Concavity in a coupling for two electrons on a graph of five sites and seven bonds

The bonds ⟨ij⟩ are 1–2, 1–3, 1–4, 2–3, 2–4, 3–4, 4–5. An up and a down electron hop with amplitude −t, and have energy U on the same site and V on bonded sites. Bound the lowest eigenvalue E(U) over the whole range given, and at its midpoint the ground-state mean O of dH/dU, which is the projector on sharing a site.
  (a) t = 1; V = −4; −11 ≤ U ≤ −5
  (b) t = 2; V = 0; 2 ≤ U ≤ 4
  (c) t = 1 on 4–5 and 3 elsewhere; V = 2; −3 ≤ U ≤ −1

Bounds are rounded outwards (lower ones down, upper ones up). Percentages come from the rounded numbers as printed.

(a) Let ψ depend on the particles' sites, in the order named. No off-diagonal element is positive, so by Perron–Frobenius some ground state is nonnegative and has every symmetry. Up to the site permutations (1 2 3) and (1 2), and exchanging the electrons, the amplitudes (with their weights) are ψ₁ on [1,1] (3), ψ₂ on [1,2] (6), ψ₃ on [1,4] (6), ψ₄ on [1,5] (6), ψ₅ on [4,4] (1), ψ₆ on [4,5] (2), ψ₇ on [5,5] (1). The weight w counts the configurations that share an amplitude. H is symmetric for the squared norm Σ wψ², and ⟨H⟩ = Σ wψ(Hψ)/Σ wψ². On the amplitudes, H acts as
  (Hψ)₁ = Uψ₁ − 4ψ₂ − 2ψ₃
  (Hψ)₂ = −2ψ₁ − 6ψ₂ − 2ψ₃
  (Hψ)₃ = −ψ₁ − 2ψ₂ − 6ψ₃ − ψ₄ − ψ₅
  (Hψ)₄ = −ψ₃ − 2ψ₄ − ψ₆
  (Hψ)₅ = −6ψ₃ + Uψ₅ − 2ψ₆
  (Hψ)₆ = −3ψ₄ − ψ₅ − 4ψ₆ − ψ₇
  (Hψ)₇ = −2ψ₆ + Uψ₇

For any positive ψ, the lowest level is a weighted average of the entry-by-entry ratios Hψ/ψ, as the overlap of ψ with that nonnegative ground state shows. So the least ratio is a lower bound (Barta). Barta's bound at the two ends:
  at U = −11, ψ = (34, 13, 14, 2, 41, 6, 6) gives Hψ = (−454, −174, −187, −24, −547, −77, −78) and E ≥ −174/13 ≥ −13.39
  at U = −5, ψ = (49, 43, 45, 7, 55, 13, 5) gives Hψ = (−507, −446, −467, −72, −571, −133, −51) and E ≥ −571/55 ≥ −10.39
A minimum of linear functions is concave, so in between E lies above the chord through these bounds: E ≥ −7.89 + 0.5U.

The trial state (10, 6, 6, 1, 11, 2, 1) gives
  E ≤ [−1080 − 2448 − 2520 − 60 − 440 − 92 − 4 + (300 + 121 + 1)U]/(300 + 216 + 216 + 6 + 121 + 8 + 1) = (−6644 + 422U)/868,
so −11.890 ≤ E(−8) ≤ −11.54. The midpoint's ground state is a trial state at both ends, so E(midpoint ± s) ≤ E(midpoint) ± sO. Thus (−10.39 + 11.54)/3 ≤ O ≤ (−11.54 + 13.39)/3, or 0.383 ≤ O ≤ 0.617. Numerically (uncertified) E(−8) ≈ −11.548 and O ≈ 0.496, so the range is 47% of |O|.

(b) Now
  (Hψ)₁ = Uψ₁ − 8ψ₂ − 4ψ₃
  (Hψ)₂ = −4ψ₁ − 4ψ₂ − 4ψ₃
  (Hψ)₃ = −2ψ₁ − 4ψ₂ − 4ψ₃ − 2ψ₄ − 2ψ₅
  (Hψ)₄ = −2ψ₃ − 4ψ₄ − 2ψ₆
  (Hψ)₅ = −12ψ₃ + Uψ₅ − 4ψ₆
  (Hψ)₆ = −6ψ₄ − 2ψ₅ − 2ψ₇
  (Hψ)₇ = −4ψ₆ + Uψ₇

Barta's bound at the two ends:
  at U = 2, ψ = (49, 55, 60, 21, 58, 22, 7) gives Hψ = (−582, −656, −716, −248, −692, −256, −74) and E ≥ −179/15 ≥ −11.94
  at U = 4, ψ = (39, 49, 54, 20, 47, 20, 6) gives Hψ = (−452, −568, −624, −228, −540, −226, −56) and E ≥ −568/49 ≥ −11.60
The chord gives E ≥ −12.28 + 0.17U.

The trial state (11, 13, 14, 5, 13, 5, 1) gives
  E ≤ [−5280 − 11856 − 13944 − 1740 − 2444 − 580 − 20 + (363 + 169 + 1)U]/(363 + 1014 + 1176 + 150 + 169 + 50 + 1) = (−35864 + 533U)/2923,
so −11.770 ≤ E(3) ≤ −11.72. The ends then give (−11.6 + 11.72) ≤ O ≤ (−11.72 + 11.94), or 0.120 ≤ O ≤ 0.220. Numerically E(3) ≈ −11.724 and O ≈ 0.179, so the range is 56% of |O|.

(c) Now
  (Hψ)₁ = Uψ₁ − 12ψ₂ − 6ψ₃
  (Hψ)₂ = −6ψ₁ − 4ψ₂ − 6ψ₃
  (Hψ)₃ = −3ψ₁ − 6ψ₂ − 4ψ₃ − ψ₄ − 3ψ₅
  (Hψ)₄ = −ψ₃ − 6ψ₄ − 3ψ₆
  (Hψ)₅ = −18ψ₃ + Uψ₅ − 2ψ₆
  (Hψ)₆ = −9ψ₄ − ψ₅ + 2ψ₆ − ψ₇
  (Hψ)₇ = −2ψ₆ + Uψ₇

Barta's bound at the two ends:
  at U = −3, ψ = (58, 47, 47, 6, 59, 6, 1) gives Hψ = (−1020, −818, −827, −101, −1035, −102, −15) and E ≥ −827/47 ≥ −17.60
  at U = −1, ψ = (58, 51, 52, 7, 60, 7, 1) gives Hψ = (−982, −864, −875, −115, −1010, −110, −15) and E ≥ −288/17 ≥ −16.95
The chord gives E ≥ −16.625 + 0.325U.

The trial state (12, 10, 10, 1, 12, 1, 0) gives
  E ≤ [−6480 − 10320 − 10380 − 114 − 2184 − 38 + (432 + 144)U]/(432 + 600 + 600 + 6 + 144 + 2) = (−29516 + 576U)/1784,
so −17.275 ≤ E(−2) ≤ −17.19. The ends then give (−16.95 + 17.19) ≤ O ≤ (−17.19 + 17.6), or 0.240 ≤ O ≤ 0.410. Numerically E(−2) ≈ −17.193 and O ≈ 0.318, so the range is 53% of |O|.